Bounds on the pair-binding energy of a 10-site piece of the triangular lattice in the attractive Hubbard model

The sites, with one orbital each, lie on a triangular grid:

   1
 2   3   4   5
       6       7   8
         9  10

The 12 nearest-neighbour bonds are 1–2–3–4–5, 7–8, 9–10, 1–3, 3–6, 4–6, 5–7, 6–9 and 7–10. The Hamiltonian is H = −t Σ hᵢⱼ + U Σ nᵢ↑nᵢ↓, where hᵢⱼ = Σσ (c†ᵢσ cⱼσ + h.c.) hops along a bond. Here t = 1 and U = −3, so energies are in units of t.

E(N) is the lowest energy of this finite lattice model with N electrons and any spin. We bound Δ = E(6) + E(4) − 2E(5).

Bounds are rounded outwards (lower ones down, upper ones up). Differences and percentages come from the printed numbers.

The one-electron levels are −2.7381, −1.8830, −1.1824, −1, −0.0467, 0.7821, 1, 1.2297, 1.7369 and 2.1014, so five free electrons leave an open shell, with one in the orbital at −1.1824. Site by site, the frontier orbital is (0.38, 0.38, 0.07, −0.21, 0.15, −0.47, 0.39, 0.33, −0.41, −0.02) at −1.1824.

energy | N = 4 | N = 5 | N = 6 | second difference
free electrons | −9.2422 | −10.4246 | −11.6070 | 0.0000
least interaction energy | −6 | −6 | −9 | −3
best determinant found (upper bounds) | −10.954 | −12.648 | −14.995 | −0.653
Lanczos vector (upper bounds) | −11.469 | −13.214 | −15.869 | −0.910

The Lanczos vectors have spins 0, 1/2 and 0. To prove Δ < 0, a lower bound on E(5) must exceed the mean of its neighbours' upper bounds, −13.669. For each N we minimize ⟨H⟩ over moments for which ⟨A†B⟩ is a positive semidefinite matrix and ⟨A†(Σnᵢ − N)⟩ = 0, averaging over the symmetry (1↔2), and verify the dual solution in interval arithmetic. For N = 5 every multiplet has a member with total Sᶻ = ½, so that is fixed too. Rung 0 draws A and B from 1, cᵢσ, nᵢ, nᵢ↑nᵢ↓, cᵢ↑cᵢ↓ and the spins Sᵢ, and each later rung adds a family, all together with adjoints, spin-rotated images and i ↔ j.

rung | added | most moments | seconds | E(4) ≥ | E(5) ≥ | E(6) ≥ | Δ ≥ | Δ ≤
0 | – | 505 | 0.2 | −15.243 | −16.425 | −20.607 | −9.422 | 5.512
1 | nᵢ↓cᵢ↑ on the 10 sites | 725 | 0.3 | −11.898 | −13.970 | −16.507 | −1.977 | 0.602
2 | c†ⱼ↓cᵢ↑cᵢ↓ on the 12 bonds | 1670 | 2.2 | −11.799 | −13.804 | −16.434 | −1.805 | 0.270
3 | nᵢcⱼ↑ on the 12 bonds | 3183 | 12 | −11.539 | −13.403 | −16.055 | −1.166 | −0.532
4 | c†ᵢσ cⱼσ′ and cᵢσ cⱼσ′ on the 12 bonds | 4492 | 38 | −11.535 | −13.392 | −16.046 | −1.153 | −0.554

Rung 3 is the first to prove Δ < 0, so no chemical potential makes N = 5 the ground state. Moving one electron between two separate copies that hold 5 each lowers their total energy by 0.554 to 1.153. The last brackets on the three energies are 0.066, 0.178 and 0.177 wide, which makes that on Δ 0.599 wide, or 66% of the trial states' |Δ|.

Rung 2 gives these bounds when it is told less about the sector. With only the mean number fixed, it admits an equal mixture of 4 and 6 electrons, so no list of operators could prove Δ < 0.

rung 2 with | E(4) ≥ | E(5) ≥ | E(6) ≥ | Δ ≥ | Δ ≤
no condition on Sᶻ | −11.799 | −14.191 | −16.434 | −1.805 | 1.044
only ⟨Σnᵢ⟩ = N | −11.799 | −14.192 | −16.435 | −1.806 | 1.046

These are some of the last rung's uncertified moments, with the symmetry-averaged trial states' in brackets.

moment | N = 4 | N = 5 | N = 6
⟨n₁⟩ | 0.278 (0.253) | 0.468 (0.500) | 0.594 (0.655)
⟨n₃⟩ | 0.822 (0.849) | 0.776 (0.794) | 0.756 (0.732)
⟨n₄⟩ | 0.387 (0.356) | 0.503 (0.477) | 0.570 (0.566)
⟨n₅⟩ | 0.306 (0.294) | 0.386 (0.291) | 0.442 (0.361)
⟨n₆⟩ | 0.375 (0.348) | 0.558 (0.588) | 0.716 (0.790)
⟨n₇⟩ | 0.886 (0.986) | 0.830 (1.065) | 1.032 (1.132)
⟨n₈⟩ | 0.148 (0.162) | 0.172 (0.217) | 0.220 (0.226)
Σ⟨nᵢ↑nᵢ↓⟩ | 1.070 (1.051) | 1.288 (1.210) | 1.871 (1.835)

Around other electron numbers, rung 2 gives:

N | E(N) ≥ | E(N) ≤ | Δ ≥ | trial Δ | Δ ≤
2 | −6.489 | −6.381 | – | – | –
3 | −8.746 | −8.443 | −1.402 | −0.964 | −0.358
4 | −11.799 | −11.469 | 0.388 | 1.281 | 1.941
5 | −13.804 | −13.214 | −1.805 | −0.910 | 0.270
6 | −16.434 | −15.869 | −0.141 | 1.073 | 2.203
7 | −18.075 | −17.451 | −1.941 | −0.933 | 0.315
8 | −20.409 | −19.966 | 0.370 | 1.557 | 2.443
9 | −21.487 | −20.924 | – | – | –